Lehmann's bounds on two ¹Σ⁺ levels of Li₂He⁶⁺ (line with spacings R and 3R/2, R = 1 bohr)

Two electrons move in the continuum around fixed nuclei: Li(1), He and Li(2) lie on a line in that order, with spacings R and 3R/2, where R = 1. In atomic units Ĥ = h₁ + h₂ + 1/r₁₂, with h = −∇²/2 − 3/r_Li(1) − 2/r_He − 3/r_Li(2). Energies omit the nuclear repulsion, 6/1 + 6/1.5 + 9/2.5 = 13.6. The point group is C∞v, of whose rotations about the z axis only multiples of 45° are used to sort the states. In the sector ¹Σ⁺ (totally symmetric), the levels are E₀ ≤ E₁ ≤ …, with each multiplet counted once. Enclose the lowest few together.

Energy bounds are rounded outwards (lower ones and ρ down, upper ones up), and certified gaps are rounded up. The height above E₀ and its percentage come from the printed bounds.

The states of h below −2.06 are counted by the eigenvalues above 1 of its Birman–Schwinger kernel. Expanding that in 1518 Sturmians, with a bound on the rest, shows that eigenvalue number 18 is at most 0.959, so there are only 17: 7×σ + 4×π + δ. Gaussian orbitals |i⟩ approximate those, and 5×σ + 3×π + δ more allow for correlation. Bounds on their residuals prove h ≥ Σ eᵢ|i⟩⟨i| − 2.06(1 − P), where P projects on all 30. These are the main ones used below, with their radius about the centre of charge, their mean inverse distance from each kind of centre (which shows where they sit) and their e:

orbital | √⟨r²⟩ | ⟨1/r_Li(1)⟩ | ⟨1/r_He⟩ | ⟨1/r_Li(2)⟩ | e
1σ | 1.12 | 2.57 | 1.40 | 0.48 | −7.990
2σ | 1.34 | 0.55 | 0.76 | 2.77 | −7.115
3σ | 1.01 | 1.40 | 1.94 | 0.90 | −5.822
4σ | 1.8 | 0.72 | 0.86 | 0.62 | −3.371

Without repulsion a configuration has its bare energy, the sum of its e. A state with an electron outside P is only known to lie above −7.990 − 2.06 = −10.050, a ceiling on every bound from these orbitals. Bazley's projection restores part of the repulsion: by Cauchy–Schwarz, 1/r₁₂ is at least the operator that is (Q r₁₂ Q)⁻¹ on a set Q of configurations and 0 elsewhere, so that replacement lowers every level.

Alone in Q, a configuration is lifted by 1/⟨r₁₂⟩, which is less than its true ⟨1/r₁₂⟩, while the others stay at their bare energies. The lowest few are:

sector | configuration | bare | ⟨r₁₂⟩ | bare + 1/⟨r₁₂⟩ | ⟨1/r₁₂⟩
¹Σ⁺ | (1σ)² | −7.990 − 7.990 = −15.980 | 0.8511 | −14.81 | 1.63
¹Σ⁺ | 1σ 2σ | −7.990 − 7.115 = −15.105 | 2.078 | −14.62 | 0.628
¹Σ⁺ | (2σ)² | −7.115 − 7.115 = −14.230 | 0.9104 | −13.13 | 1.68
¹Σ⁺ | 1σ 3σ | −7.990 − 5.822 = −13.812 | 1.069 | −12.88 | 1.45
¹Σ⁺ | 2σ 3σ | −7.115 − 5.822 = −12.937 | 1.523 | −12.28 | 0.964
¹Σ⁺ | (3σ)² | −5.822 − 5.822 = −11.644 | 1.228 | −10.83 | 1.20
¹Σ⁺ | 1σ 4σ | −7.990 − 3.371 = −11.361 | 1.787 | −10.80 | 0.772

That projection supplies a ρ ≤ Eₙ. Take the lowest n Ritz functions ψ of K correlated Gaussians, with upper bounds λ and residuals r = (Ĥ − λ)ψ. If their matrix of (Ĥ − x)(Ĥ − ρ) has k negative eigenvalues, then at least k levels lie between x and ρ, so Eₙ₋ₖ > x. That is Lehmann's bound. Even with half its kinetic energy, h is certified to stay above −14.4. So with T the electrons' kinetic energy and any s > 0, Ĥ + c ≥ (T + s)/2 for c = 28.8 + s/2. Dividing the product by Ĥ + c gives a weighted bound, in which (ρ + c)μ takes the place of ‖r‖² when x is near λ, for a certified μ ≥ 2⟨r|(T + s)⁻¹|r⟩. For comparison, "one by one" estimates the gap from applying that to single functions from the top down, each taking as its ρ the better of the result for the level above and Bazley's bound on it.

¹Σ⁺ has 12·13/2 (σ⊗σ) + 7·8/2 (π⊗π) + 2·3/2 (δ⊗δ) = 109 configurations. With Q made from the lowest orbitals:

orbitals | size of Q | E₀ ≥ | E₁ ≥ | E₂ ≥
1 | 1 | −15.105 | −14.806 | −14.230
2 | 3 | −14.845 | −14.518 | −13.812
3 | 6 | −14.821 | −14.475 | −13.025
5 | 7 | −14.817 | −14.474 | −13.024
8 | 13 | −14.805 | −14.461 | −13.017
11 | 31 | −14.797 | −14.447 | −12.987
17 | 39 | −14.795 | −14.445 | −12.985
23 | 63 | −14.780 | −14.427 | −12.963
30 | 109 | −14.759 | −14.383 | −12.908

Take n = 2, ρ = −12.908, s = 5 and c = 31.3. In brackets is each Ritz value's gap to its weighted lower bound, with both rounded outwards:

K | λ₀ | λ₁ | seconds
8 | −14.493 (4.620) | −14.056 (3.378) | 0.3
16 | −14.666 (1.255) | −14.246 (1.586) | 0.7
32 | −14.716 (0.281) | −14.298 (0.346) | 1.5
64 | −14.727 (0.045) | −14.308 (0.060) | 3.7
128 | −14.7287 (0.0047) | −14.3105 (0.0068) | 11
256 | −14.72890 (0.00039) | −14.31074 (0.00059) | 36

At K = 256, the certified gaps compare with the estimates from the matrix's diagonal alone:

level | ‖r‖²/(ρ − λ) | unweighted gap | μ(ρ + c)/(ρ − λ) | weighted gap | one by one
E₀ | 0.886/1.82090 ≈ 0.49 | 0.49 | 3.76×10⁻⁵·18.392/1.82090 ≈ 0.00038 | 0.00039 | 0.0015
E₁ | 0.971/1.40274 ≈ 0.69 | 0.70 | 4.44×10⁻⁵·18.392/1.40274 ≈ 0.00058 | 0.00059 | 0.00058

level | leading configurations (uncertified) | best enclosure | height above E₀
E₀ | 1σ 2σ 57%, (1σ)² 41% | [−14.72929, −14.72890] | —
E₁ | (1σ)² 54%, 1σ 2σ 39% | [−14.31133, −14.31074] | [0.41757, 0.41855] (±0.12%)